Bounds on the lowest ²Σu⁺, ⁴Σu⁺ and ²Σg⁺ levels of Li₂³⁺ at R = 3 bohr

Three electrons move in the continuum around fixed nuclei: Li(1) and Li(2) are a distance R apart, where R = 3. In atomic units Ĥ = h₁ + h₂ + h₃ + 1/r₁₂ + 1/r₁₃ + 1/r₂₃, with h = −∇²/2 − 3/r_Li(1) − 3/r_Li(2). Energies omit the nuclear repulsion, 9/3 = 3. The point group is D∞h, of whose rotations about the z axis only multiples of 45° are used to sort the states. In each of the sectors ²Σu⁺ (transforming like z), ⁴Σu⁺ and ²Σg⁺ (totally symmetric), the levels are E₀ ≤ E₁ ≤ …, with each multiplet counted once. Enclose E₀.

Bounds are rounded outwards (lower ones and ρ down, upper ones up). Percentage gaps come from the printed numbers.

The simplest bound unites the centres. With the hydrogen-like g_A = −∇²/2 − 6/r_A, h = (1/2)g_Li(1) + (1/2)g_Li(2), so dropping the repulsion and filling each g's shells gives at least −40.5 for doublets (1s² 2s) and −27 for quartets (1s 2s 2p). The states of h below −1.17 are counted by the eigenvalues above 1 of its Birman–Schwinger kernel. Expanding that in 1300 Sturmians, with a bound on the rest, shows that eigenvalue number 18 is at most 0.956, so there are only 17: 4×σg + 3×σu + 3×πu + πg + δg. Gaussian orbitals |i⟩ approximate those, and 3×σg + πg + 2×σu + 2×πu more, marked °, allow for correlation. Bounds on their residuals prove h ≥ Σ eᵢ|i⟩⟨i| − 1.17(1 − P), where P projects on all 28. These are the main ones used below, with their radius about the centre of charge and their e:

orbital | √⟨r²⟩ | e
1σg | 1.59 | −5.512
1σu | 1.59 | −5.497
2σg | 1.39 | −2.576
1πu | 1.97 | −2.206
1πg | 2.2 | −1.933
3σg | 2.7 | −1.912
2σu | 2.9 | −1.856
1δg | 2.8 | −1.385
4σg | 3.2 | −1.336
5σg° | 2.6 | −0.921

Without repulsion a configuration has its bare energy, the sum of its e. Bazley's projection restores part of the repulsion: by Cauchy–Schwarz, 1/r₁₂ is at least the operator that is (Q r₁₂ Q)⁻¹ on a set Q of orbital pairs and 0 elsewhere. One use of it is to split Ĥ into pairs, as half the sum of hᵢ + hⱼ + 2/rᵢⱼ. Each term is then above −10.337 (³Σu⁺) as a triplet and −10.337 (¹Σg⁺) as a singlet. That gives (3/4)(−10.337 − 10.337) ≥ −15.506 for doublets, which have on average 3/2 pairs of each kind, and (3/2)(−10.337) ≥ −15.506 for quartets, whose three pairs are all triplets. With the three projected repulsions kept together, a state with an electron outside P is only known to lie above the other two electrons' bound plus that electron's −1.17. That is a ceiling on the bounds, at −10.673 − 1.17 = −11.843 for doublets and −10.673 − 1.17 = −11.843 for quartets. With all pairs in Q, the sectors with the lowest bounds are:

sector | lowest configuration | bare | configurations | E₀ ≥
²Σu⁺ | (1σg)² 1σu | −5.512 − 5.512 − 5.497 = −16.521 | 595 | −14.289
²Σg⁺ | 1σg (1σu)² | −5.512 − 5.497 − 5.497 = −16.506 | 626 | −14.262
²Πu | (1σg)² 1πu | −5.512 − 5.512 − 2.206 = −13.230 | 795 | −11.901
²Πg | 1σg 1σu 1πu | −5.512 − 5.497 − 2.206 = −13.215 | 738 | −11.882
²Δg | (1σg)² 1δg | −5.512 − 5.512 − 1.385 = −12.409 | 436 | ceiling
⁴Σu⁺ | 1σg 1σu 2σg | −5.512 − 5.497 − 2.576 = −13.585 | 250 | −12.134
⁴Πg | 1σg 1σu 1πu | −5.512 − 5.497 − 2.206 = −13.215 | 350 | −11.909
⁴Πu | 1σg 1σu 1πg | −5.512 − 5.497 − 1.933 = −12.942 | 350 | ceiling
⁴Σg⁺ | 1σg 1σu 2σu | −5.512 − 5.497 − 1.856 = −12.865 | 243 | ceiling
⁴Δu | 1σg 1σu 1δg | −5.512 − 5.497 − 1.385 = −12.394 | 180 | ceiling

The next bare energies in ²Σu⁺ are 1σg 1σu 2σg at −13.585, 1σg 1σu 3σg at −12.921 and (1σg)² 2σu at −12.880. The next bare energies in ⁴Σu⁺ are 1σg 1σu 3σg at −12.921, 1σg 1σu 4σg at −12.345 and 1σg 1σu 5σg° at −11.930. The next bare energies in ²Σg⁺ are (1σg)² 2σg at −13.600, (1σu)² 2σg at −13.570 and (1σg)² 3σg at −12.936. With Q limited to pairs of the lowest orbitals (24 s in all), the ceiling and the first two levels' bounds are:

orbitals | ²Σu⁺ ceiling | E₀ ≥ | E₁ ≥ | ⁴Σu⁺ ceiling | E₀ ≥ | E₁ ≥ | ²Σg⁺ ceiling | E₀ ≥ | E₁ ≥
2 | −11.850 | −14.495 | −13.257 | −11.850 | −13.257 | −12.593 | −11.850 | −14.482 | −13.257
3 | −11.848 | −14.480 | −12.591 | −11.848 | −12.591 | −12.248 | −11.848 | −14.452 | −12.591
5 | −11.848 | −14.479 | −12.591 | −11.848 | −12.591 | −12.248 | −11.848 | −14.451 | −12.591
8 | −11.847 | −14.466 | −12.534 | −11.847 | −12.246 | −12.014 | −11.847 | −14.442 | −12.534
12 | −11.846 | −14.439 | −12.125 | −11.846 | −12.183 | −12.013 | −11.846 | −14.416 | −12.164
17 | −11.846 | −14.434 | −12.121 | −11.845 | −12.179 | ceiling | −11.846 | −14.409 | −12.160
22 | −11.843 | −14.377 | −12.080 | −11.843 | −12.152 | ceiling | −11.843 | −14.357 | −12.129
28 | −11.843 | −14.289 | −12.051 | −11.843 | −12.134 | ceiling | −11.843 | −14.262 | −12.108

For a normalized ψ of K symmetrized correlated Gaussians, λ = ⟨Ĥ⟩ is an upper bound and r = (Ĥ − λ)ψ is the residual. If λ < ρ ≤ E₁, then (Ĥ − E₀)(Ĥ − ρ) ≥ 0, which gives Temple's E₀ ≥ λ − ‖r‖²/(ρ − λ). Even with half its kinetic energy, h is certified to stay above −11.8. So with T the electrons' kinetic energy and any s > 0, Ĥ + c ≥ (T + s)/2 for c = 35.4 + s/2. Dividing the product by Ĥ + c discounts the residual's short wavelengths, and gives the weighted bound E₀ ≥ λ − μ(ρ + c)/(ρ − λ) for a certified μ ≥ 2⟨r|(T + s)⁻¹|r⟩. Both norms are rounded up far enough to cover the rounding of λ.

²Σu⁺ has ρ = −12.051, s = 10 and c = 40.4:

K | λ | ‖r‖² | μ | Temple's bound | weighted bound | seconds
4 | −13.890 | 49.0 | 0.410 | −40.6 | −20.211 | 0.2
8 | −14.068 | 35.6 | 0.132 | −31.8 | −15.924 | 0.4
16 | −14.120 | 21.9 | 0.0309 | −24.8 | −14.544 | 1.2
32 | −14.1318 | 10.3 | 0.00495 | −19.09 | −14.1993 | 3.1
64 | −14.1337 | 4.26 | 0.000785 | −16.18 | −14.1444 | 13
128 | −14.13403 | 1.84 | 9.91×10⁻⁵ | −15.018 | −14.13538 | 45
256 | −14.134069 | 0.883 | 1.34×10⁻⁵ | −14.558 | −14.134252 | 180

In the last row ρ − λ = 2.083069, so the weighted bound subtracts 1.34×10⁻⁵·28.349/2.083069 ≤ 0.000183.

⁴Σu⁺ has ρ = −11.843, s = 10 and c = 40.4:

K | λ | ‖r‖² | μ | Temple's bound | weighted bound | seconds
4 | −11.991 | 30.9 | 0.166 | −220.8 | −44.022 | 0.3
8 | −12.071 | 22.7 | 0.0592 | −111.7 | −19.486 | 0.7
16 | −12.104 | 11.6 | 0.0207 | −56.6 | −14.369 | 1.8
32 | −12.114 | 7.62 | 0.00558 | −40.3 | −12.703 | 5.2
64 | −12.1171 | 3.78 | 0.000959 | −26.0 | −12.2171 | 16
128 | −12.1175 | 1.76 | 0.000167 | −18.53 | −12.1349 | 55
256 | −12.11759 | 0.927 | 3.72×10⁻⁵ | −15.50 | −12.12146 | 190

In the last row ρ − λ = 0.27459, so the weighted bound subtracts 3.72×10⁻⁵·28.557/0.27459 ≤ 0.00387.

²Σg⁺ has ρ = −12.108, s = 10 and c = 40.4:

K | λ | ‖r‖² | μ | Temple's bound | weighted bound | seconds
4 | −13.862 | 49.5 | 0.408 | −42.1 | −20.444 | 0.3
8 | −14.035 | 33.8 | 0.130 | −31.6 | −15.944 | 0.7
16 | −14.090 | 20.1 | 0.0267 | −24.3 | −14.472 | 1.7
32 | −14.1008 | 8.56 | 0.00453 | −18.40 | −14.1652 | 4.4
64 | −14.1026 | 4.18 | 0.000750 | −16.20 | −14.1133 | 15
128 | −14.10291 | 1.73 | 9.36×10⁻⁵ | −14.971 | −14.10424 | 52
256 | −14.102948 | 0.950 | 1.51×10⁻⁵ | −14.580 | −14.103163 | 190

In the last row ρ − λ = 1.994948, so the weighted bound subtracts 1.51×10⁻⁵·28.292/1.994948 ≤ 0.000215.

Here are the lower bounds together. In brackets is each one's gap to the best upper bound, relative to the ionization energy (the ion's ground energy, from a separate trial function, less this level's upper bound: −10.670 + 14.134 = 3.464 for ²Σu⁺, −10.670 + 14.102 = 3.432 for ²Σg⁺) and the mean electron repulsion (1.401 for ⁴Σu⁺).

method | ²Σu⁺ | ⁴Σu⁺ | ²Σg⁺
united centres | −40.5 (761%) | −27 (1062%) | −40.5 (769%)
bare | −16.521 (69%) | −13.585 (105%) | −16.506 (70%)
pairs | −15.506 (40%) | −15.506 (242%) | −15.506 (41%)
Bazley, 28 orbitals | −14.289 (4.5%) | −12.134 (1.2%) | −14.262 (4.6%)
Temple | −14.558 (12%) | −15.50 (241%) | −14.580 (14%)
weighted | −14.134252 (0.0053%) | −12.12146 (0.28%) | −14.103163 (0.0063%)
E₀ ∈ | [−14.134252, −14.134069] | [−12.12146, −12.11759] | [−14.103163, −14.102948]

⁴Σu⁺ − ²Σu⁺ is in [2.012609, 2.016662], and the first row whose bound on ⁴Σu⁺ proves that order is "bare". ²Σg⁺ − ²Σu⁺ is in [0.030906, 0.031304], and the first row whose bound on ²Σg⁺ proves that order is "weighted". Adding 3 for the centres puts ²Σu⁺ above −11.135, at least 0.587 above separated ground-state Li⁺ + Li²⁺ (at most −(3 − 5/16)² − 9/2 ≤ −11.722, by a screened 1s² trial function). The lowest doublet is ²Σu⁺, as the same methods give ²Σg⁺ ≥ −14.103163, ²Πu ≥ −11.901, ²Πg ≥ −11.882 and at least −11.843 in every other sector. The lowest quartet is ⁴Σu⁺, as the same methods give ⁴Πg ≥ −11.909 and at least −11.843 in every other sector. The last trial functions have these means, which are not bounds (Σ runs over the electrons or their pairs, and equivalent centres are averaged):

state | kinetic energy | r₁₂ | Σ1/rᵢⱼ | Σ1/r_Li(1)
²Σu⁺ | 11.685 | 2.33 | 2.228 | 4.674
⁴Σu⁺ | 10.101 | 2.48 | 1.401 | 3.937
²Σg⁺ | 11.850 | 2.33 | 2.249 | 4.700